Relaxation of a shock in a biased exclusion process with up to 3 particles a site

A particle hops from a site with a to a neighbour with b at rate u(a)v(b) times 2/3 to the right and 1/3 to the left, where u(1…3) = 1, 1, 1 and v(0…2) = 3, 3, 2. Detailed balance makes minus the generator similar to a symmetric H = Σhᵢ on the infinite chain. Bound Δ, the infimum of its positive spectrum over finite changes to the empty chain, the full chain and the kink that is empty on the left and full on the right.

All bounds are rounded outwards (lower ones down, upper ones up). The percentage width comes from the printed bounds, as does the percentage after “more than”, which is rounded up.

By occupations, minus the generator has these nonzero blocks on one bond:
01 10: [[1,−1], [−2,2]], eigenvalues 0, 3
02 11 20: [[1,−1,0], [−2,3,−1], [0,−2,2]], characteristic polynomial x(x² − 6x + 7), eigenvalues 0, 3 − √2, 3 + √2
03 12 21 30: [[3,−3,0,0], [−4,7,−3,0], [0,−6,8,−2], [0,0,−6,6]]/3, characteristic polynomial x(9x³ − 72x² + 167x − 108), eigenvalues 0, 1.09, 2.51, 4.41
13 22 31: [[3,−3,0], [−4,6,−2], [0,−6,6]]/3, characteristic polynomial x(3x² − 15x + 16), eigenvalues 0, (15 − √33)/6, (15 + √33)/6
23 32: [[2,−2], [−4,4]]/3, eigenvalues 0, 2
The largest eigenvalue of any block is at most 9/2. The slowest blocks on two bonds are
002 011 020 101 110 200: [[1,−1,0,0,0,0], [−2,4,−1,−1,0,0], [0,−2,3,0,−1,0], [0,−2,0,3,−1,0], [0,0,−2,−2,5,−1], [0,0,0,0,−2,2]], eigenvalues 0, 1, 2, 3, 5, …
3 particles: eigenvalues 0, 0.756, 1.45, 2.16, 2.30, …
4 particles: eigenvalues 0, 0.800, 1.74, 2.15, 2.30, …
5 particles: eigenvalues 0, 0.776, 1.77, 1.98, 2.27, …
6 particles: eigenvalues 0, 0.697, 1.38, 1.99, 2.20, …
133 223 232 313 322 331: [[3,−3,0,0,0,0], [−4,8,−2,−2,0,0], [0,−4,6,0,−2,0], [0,−6,0,9,−3,0], [0,0,−4,−4,10,−2], [0,0,0,0,−6,6]]/3, characteristic polynomial x(3x² − 21x + 28)(9x³ − 63x² + 130x − 72), eigenvalues 0, 0.886, (21 − √105)/6, 2.49, 3.62, …
233 323 332: [[2,−2,0], [−4,6,−2], [0,−4,4]]/3, characteristic polynomial x(9x² − 36x + 28), eigenvalues 0, (6 − 2√2)/3, (6 + 2√2)/3

Upper bounds. A lone particle or hole has the band w(1 − (2√2/3)cos k), with w = 3 or 2, so Δ ≤ 0.114382. A kink's sector has exactly one zero mode, so by min–max the second level of any truncation is at least Δ. The configurations …0033…, …001233…, …0010233…, …002133…, …0013233… give [[3,−3,0,0,0], [−4,12,−3,−3,−2], [0,−6,14,0,0], [0,−6,0,14,0], [0,−4,0,0,12]]/3, whose lowest level is about 0.437 and whose second is at most 2.49. A droplet, a few particles in the empty chain or holes in the full one, has no zero mode, so its first level counts. It is taken up to translation, at k = 0. Keeping more and more configurations:
sector of | configurations kept | Δ ≤ | seconds, including any abandoned larger truncations
…0033… | 5, 22, 198 | 2.49, 1.19, 0.574 | 0.6
…00133… | 7, 27, 232 | 2.37, 1.28, 0.597 | 0.6
…00233… | 7, 27, 232 | 2.19, 1.23, 0.602 | 0.6
…00200… | 3, 5, 9, 15, 31 | 0.809, 0.509, 0.382, 0.347, 0.335 | 0.04
…00300… | 6, 15, 45, 120, 496 | 1.21, 0.759, 0.552, 0.496, 0.480 | 1
…003100… | 10, 31, 122, 441 | 1.92, 1.07, 0.742, 0.642 | 1
…33133… | 3, 5, 9, 15, 31 | 0.659, 0.387, 0.276, 0.244, 0.231 | 0.05
…33033… | 6, 15, 45, 120, 496 | 1.05, 0.624, 0.427, 0.368, 0.345 | 1
…330233… | 10, 31, 122, 441 | 1.56, 0.909, 0.611, 0.506 | 0.7

Lower bounds. Let εₘ be the least nonzero level of m consecutive terms with open ends. Terms more than 1 apart commute, so their products are ≥ 0, and ‖h‖ ≤ 9/2. Squaring the block and adding its translates, as Knabe did, then gives Δ ≥ (mεₘ − 9/2)/(m − 1), which no length below makes positive. More flexibly, a semidefinite program makes Σᵢⱼhᵢhⱼ/(m − |i − j|) − γΣhᵢ/m + Y⊗1 − 1⊗Y ≥ 0 on the block, where Y acts on the excited states of m − 1 terms, within each class of strings that they connect. Over all translates Y cancels and only distant products are missing, so H² ≥ γH and Δ ≥ γ.
m | largest matrix | εₘ ≥ | particles in it | unknowns in Y | γ | seconds
2 | 12 | 0.6969 | 6 | 14 | 0.0969 | 0.04
3 | 44 | 0.4939 | 9 | 258 | 0.114381 | 0.2
4 | 155 | 0.3791 | 12 | – | not run | 0.07
5 | 580 | 0.3089 | 15 | – | not run | 1

What mattered at m = 3. Each version of that inequality is limited by a worst block state (uncertified), whose products at distance 0, 1, … add up to about the best γ, in units of its energy. With Y = 0 it has 22, 48, 30% of its energy on successive terms, whereas Y forces equal shares.
version | % of its energy in the leading parts of h, by particles n on the bond | products by distance | γ
Y = 0 | n = 2: 52, n = 1: 48 | 2.329, −2.406, 0.0001 | none
no products beyond distance 1 | n = 5: 100 | 2.000, −1.886 | 0.114381
full | n = 5: 100 | 2.000, −1.886, ≈0 | 0.114381

So 0.114381 ≤ Δ ≤ 0.114382, a width of under 0.001% of the upper bound. No kink or droplet has a positive level more than 0.00088% below the lower of the lone particle's and hole's bands.